Ising model on the kagome bilayer, with J₁, J₁′, W and h

The infinite kagome bilayer consists of the integer points (x, y, z) with z = 0 or 1, and x and y not both even, with metric R² = x² + xy + y² + z². Each site has a spin σ = ±1, and H = Σ J σᵢσⱼ + Σ W σᵢσⱼσₖ − Σ h σᵢ, counting each pair once, with couplings labelled by symmetry class. W acts on every image of the right triangle (1,0,0), (0,1,0), (1,0,1) (4 per site).

class | R² | example | pairs per site
1 | 1 | (1,0,0) to (0,1,0), Δz = 0 | 2
1′ | 1 | (1,0,0) to (1,0,1), Δz = ±1 | 1/2

Bound the ground-state energy per site, E₀, for (J₁, J₁′, W, h) = (10, 5, −1, 1), (3, 2, 1, 2) and (−12, 10, 2, 5).

With spatial averages M = ⟨σ⟩, C = ⟨σᵢσⱼ⟩ and T = ⟨σᵢσⱼσₖ⟩, the energy per site is E = 2J₁C₁ + (1/2)J₁′C₁′ + 4WT − hM. An inequality that holds in every state of a small cluster can be averaged over all the cluster's symmetry images. That makes it a linear constraint on these moments in any configuration, periodic or not. Below, a, b, c, … are the values on a cluster's sites, in order, and brackets give the classes of their pairs. Each step adds a constraint that the last optimum violates, and minimizes E again. The steps were picked from a wider search, with the final certificate known.

For (10, 5, −1, 1), E = −M + 20C₁ + (5/2)C₁′ − 4T. Term by term, E ≥ −55/2 at the moments (M, C₁, C₁′, T) = (1, −1, −1, 1).
On the pair a (1,0,0), b (1,0,1) [in class 1′], L₁ = ⟨(1−a)(1−b)⟩ = 1 − 2M + C₁′ ≥ 0. It was −2 at the last optimum; now linear programming gives E ≥ −53/2 at (0, −1, −1, 1).
On the equilateral triangle a (1,0,0), b (0,1,0), c (1,1,0) [all pairs in class 1], ⟨(a+b+c)²⟩ = 3 + 6C₁ ≥ 1, as the sum is odd, so L₂ = 1 + 3C₁ ≥ 0. It was −2; now E ≥ −79/6 at (0, −1/3, −1, 1).
On (1,0,0), (0,1,0), (1,0,1) [ac in class 1′; abc in T], ⟨(1−a)(1−b)(1−c) + (1+a)(1−b)(1+c)⟩ = 2 − 2M + 2C₁′ − 2T, so L₃ = 1 − M + C₁′ − T ≥ 0. It was −1; now E ≥ −73/6 at (−1, −1/3, −1, 1).
On the sites of L₁, L₄ = ⟨(1+a)(1+b)⟩ = 1 + 2M + C₁′ ≥ 0. It was −2; now E ≥ −67/6 at (−1/3, −1/3, −1/3, 1).
On the square a (1,0,0), b (0,1,0), c (1,0,1), d (0,1,1), add these lines, whose means follow the arrows:
  ac + bd → 2C₁′
  −(abc + abd + acd + bcd) → −4T
Over 2⁴ states the least sum is −2, so L₅ = 1 + C₁′ − 2T ≥ 0. It was −4/3; now E ≥ −55/6 at (1, −1/3, 1, 1).
The certificate is E + 55/6 = (1/2)L₁ + (20/3)L₂ + 2L₅, in which no term is negative. From above, a search of periodic cells suggests σ = −1 only where x + y + z ≡ 1 mod 2 (6-site cell). Per cell 8 of 12 and 3 of 3 pairs are antiparallel, and the moments are (0, −1/3, −1, 0), so E₀ = −55/6.
Relative to the ordering energy (a uniformly random configuration’s energy minus this one’s), 55/6, the gap went 200%, 189%, 44%, 33%, 22%, 0, and dropping one constraint reopens it to 145% (L₂) or 22% (L₅). Dropping just L₁ costs nothing.

For (3, 2, 1, 2), E = −2M + 6C₁ + C₁′ + 4T. With L₁ to L₅, E ≥ −7 at (1, −1/3, 1, −1).
On (1,0,0), (0,1,0) [in class 1], L₆ = ⟨(1−a)(1−b)⟩ = 1 − 2M + C₁ ≥ 0. It was −4/3, but (1/3, −1/3, −1/3, −1) still reaches −7.
On the sites of L₅, add:
  ab + cd → 2C₁
  abc + abd + acd + bcd → 4T
Over 2⁴ states the least sum is −2, so L₇ = 1 + C₁ + 2T ≥ 0. It was −4/3; now E ≥ −13/3 at (1/3, −1/3, −1/3, −1/3).
The certificate is E + 13/3 = L₁ + (4/3)L₂ + 2L₇. Take σ = −1 only at (0,1,0), (1,1,1), with periods (2,0,0), (0,2,0) (6-site cell). Per cell 8 of 12 and 2 of 3 pairs are antiparallel, which matches the optimum, so E₀ = −13/3.
Relative to the ordering energy, 13/3, the gap went 62%, 62%, 0, and dropping one constraint reopens it to 15% (L₁), 62% (L₂) or 62% (L₇). For general couplings the multipliers are J₁′/2 on L₁, (4J₁ + J₁′ − 4W − h)/6 on L₂, (h − J₁′)/2 on L₆ and 2W on L₇. Varying W alone, the proof holds for 0 ≤ W ≤ 3. Below 0 the structure is beaten by σ = −1 only where x + y + z ≡ 1 mod 2 (6-site cell), with moments (0, −1/3, −1, 0).

For (−12, 10, 2, 5), E = −5M − 24C₁ + 5C₁′ + 8T. With L₁ to L₇, E ≥ −37 at (0, 1, −1, −1).
On (1,0,0), (0,1,0), (1,0,1) [ab in class 1; abc in T], ⟨(1−a)(1+b)(1−c) + (1+a)(1−b)(1−c)⟩ = 2 − 2M − 2C₁ + 2T, so L₈ = 1 − M − C₁ + T ≥ 0. It was −1; now E ≥ −29 at (0, 1, −1, 0).
The certificate is E + 29 = (3/2)L₄ + 8L₈ + 16(1 − C₁) + (7/2)(1 + C₁′). Take σ = −1 only where z ≡ 1 mod 2 (6-site cell). Per cell 0 of 12 and 3 of 3 pairs are antiparallel, which matches the optimum, so E₀ = −29.
Relative to the ordering energy, 29, the gap went 28%, 0, and dropping one constraint reopens it to 10% (L₄) or 28% (L₈). As T = (1/2)L₄ + L₈ − (1 − C₁) − (1/2)(1 + C₁′), any configuration within ε of E₀ has −(1/7)ε ≤ T ≤ (1/3)ε.

The searches whose results were kept took 0.7 s.